Ising model on the close-packed bilayer, with J₁, J₁′ and Y

The infinite close-packed bilayer consists of the integer points (x, y, z) with z = 0 or 1 and x − y ≡ z mod 3, with metric R² = x² + xy + y² + 2z². Each site has a spin σ = ±1, and H = Σ J σᵢσⱼ + Σ Y σᵢσⱼσₖσₗ, counting each pair once, with couplings labelled by symmetry class. Y acts on every image of the tetrahedron (0,0,0), (1,1,0), (1,0,1), (0,2,1) (3 per site).

class | R² | example | pairs per site
1 | 3 | (0,0,0) to (1,1,0), Δz = 0 | 3
1′ | 3 | (0,0,0) to (1,0,1), Δz = ±1 | 3/2

Bound the ground-state energy per site, E₀, for (J₁, J₁′, Y) = (2, 1, 1), (3, −1, 1), (3, −2, −1) and (4, 2, −1).

With spatial averages C = ⟨σᵢσⱼ⟩ and U = ⟨σᵢσⱼσₖσₗ⟩, the energy per site is E = 3J₁C₁ + (3/2)J₁′C₁′ + 3YU. An inequality that holds in every state of a small cluster can be averaged over all the cluster's symmetry images. That makes it a linear constraint on these moments in any configuration, periodic or not. Below, a, b, c, … are the values on a cluster's sites, in order, and brackets give the classes of their pairs. Each step adds a constraint that the last optimum violates, and minimizes E again. The steps were picked from a wider search, with the final certificate known.

For (2, 1, 1), E = 6C₁ + (3/2)C₁′ + 3U. Term by term, E ≥ −21/2 at the moments (C₁, C₁′, U) = (−1, −1, −1).
On the equilateral triangle a (0,0,0), b (1,1,0), c (−1,2,0) [all pairs in class 1], ⟨(a+b+c)²⟩ = 3 + 6C₁ ≥ 1, as the sum is odd, so L₁ = 1 + 3C₁ ≥ 0. It was −2 at the last optimum; now linear programming gives E ≥ −13/2 at (−1/3, −1, −1).
On the equilateral triangle a (0,0,0), b (1,1,0), c (1,0,1) [ab in class 1; ac, bc in 1′], (a+b+c)² ≥ 1 gives L₂ = 1 + C₁ + 2C₁′ ≥ 0. It was −4/3; now E ≥ −11/2 at (−1/3, −1/3, −1).
On the tetrahedron a (0,0,0), b (1,1,0), c (1,0,1), d (0,2,1), add these lines, whose means follow the arrows:
  ab + cd → 2C₁
  abcd → U
Over 2⁴ states the least sum is −1, so L₃ = 1 + 2C₁ + U ≥ 0. It was −2/3; now E ≥ −15/4 at (0, −1/2, −1).
On the sites of L₃, add:
  ac + bd → 2C₁′
  abcd → U
Over 2⁴ states the least sum is −1, so L₄ = 1 + 2C₁′ + U ≥ 0. It was −1; now E ≥ −7/2 at (−1/3, −1/3, −1/3).
The certificate is E + 7/2 = (1/2)L₁ + (9/4)L₃ + (3/4)L₄, in which no term is negative. From above, a search of periodic cells suggests σ = −1 only where x + y ≡ 0 mod 2 (4-site cell). Per cell 8 of 12 and 4 of 6 pairs are antiparallel, which matches the optimum, so E₀ = −7/2.
Relative to the ordering energy (a uniformly random configuration’s energy minus this one’s), 7/2, the gap went 200%, 86%, 57%, 7.1%, 0, and dropping one constraint reopens it to 43% (L₃) or 7.1% (L₄). Dropping just L₁ costs nothing. For general couplings the multipliers are (2J₁ + J₁′ − 4Y)/2 on L₁, (12Y − 3J₁′)/4 on L₃ and 3J₁′/4 on L₄. Varying J₁′ alone, the proof holds for 0 ≤ J₁′ ≤ 4. Below 0 the structure is beaten by σ = −1 only where x + y + z ≡ 0 mod 2 (4-site cell), with moments (−1/3, 1/3, −1/3).

For (3, −1, 1), E = 9C₁ − (3/2)C₁′ + 3U. With L₁ to L₄, E ≥ −11/2 at (−1/3, 1, −1/3).
On the sites of L₂, (a+b−c)² ≥ 1 gives L₅ = 1 + C₁ − 2C₁′ ≥ 0. It was −4/3; now E ≥ −9/2 at (−1/3, 1/3, −1/3).
The certificate is E + 9/2 = (3/4)L₁ + 3L₃ + (3/4)L₅. Take σ = −1 only where x + y + z ≡ 0 mod 2 (4-site cell). Per cell 8 of 12 and 2 of 6 pairs are antiparallel, which matches the optimum, so E₀ = −9/2.
Relative to the ordering energy, 9/2, the gap went 22%, 0, and dropping one constraint reopens it to 33% (L₁), 44% (L₃) or 22% (L₅). For general couplings the multipliers are (4J₁ + J₁′ − 8Y)/4 on L₁, 3Y on L₃ and −3J₁′/4 on L₅. Varying Y alone, the proof holds for 0 ≤ Y ≤ 11/8. Below 0 the structure is beaten by σ = −1 only where y ≡ 0, 1 mod 4 (8-site cell), with moments (−1/3, 1/3, 1/3).

For (3, −2, −1), E = 9C₁ − 3C₁′ − 3U. With L₁ to L₅, E ≥ −7 at (−1/3, 1/3, 1).
On a (0,0,0), b (1,1,0), c (−1,2,0), d (1,0,1), e (0,2,1), add:
  ac → C₁
  −(abde + bcde) → −2U
Over 2⁵ states the least sum is −1, so L₆ = 1 + C₁ − 2U ≥ 0. It was −4/3; now E ≥ −5 at (−1/3, 1/3, 1/3).
The certificate is E + 5 = 2L₁ + (3/2)L₅ + (3/2)L₆. Take σ = −1 only where y ≡ 0, 1 mod 4 (8-site cell). Per cell 16 of 24 and 4 of 12 pairs are antiparallel, which matches the optimum, so E₀ = −5.
Relative to the ordering energy, 5, the gap went 40%, 0, and dropping one constraint reopens it to 32% (L₁), 40% (L₅) or 40% (L₆). The simpler choice of σ = −1 only where x + y + z ≡ 0 mod 2 (4-site cell) has moments (−1/3, 1/3, −1/3), so the certificate's nonzero term is L₆ = 4/3, and it lies (3/2)·(4/3) = 2 above the lower bound.

For (4, 2, −1), E = 12C₁ + 3C₁′ − 3U. With L₁ to L₆, E ≥ −6 at (−1/3, −1/3, 1/3).
The certificate is E + 6 = 3L₁ + (3/2)L₂ + (3/2)L₆. Take σ = −1 only where y + 2z ≡ 0, 1 mod 4 (8-site cell). Per cell 16 of 24 and 8 of 12 pairs are antiparallel, which matches the optimum, so E₀ = −6.
Relative to the ordering energy, 6, dropping one constraint reopens the gap to 40% (L₁), 17% (L₂) or 33% (L₆). As U = 1/3 + (1/6)L₁ − (1/2)L₆, any configuration within ε of E₀ has 1/3 − (1/3)ε ≤ U ≤ 1/3 + (1/18)ε.

The searches whose results were kept took 0.8 s.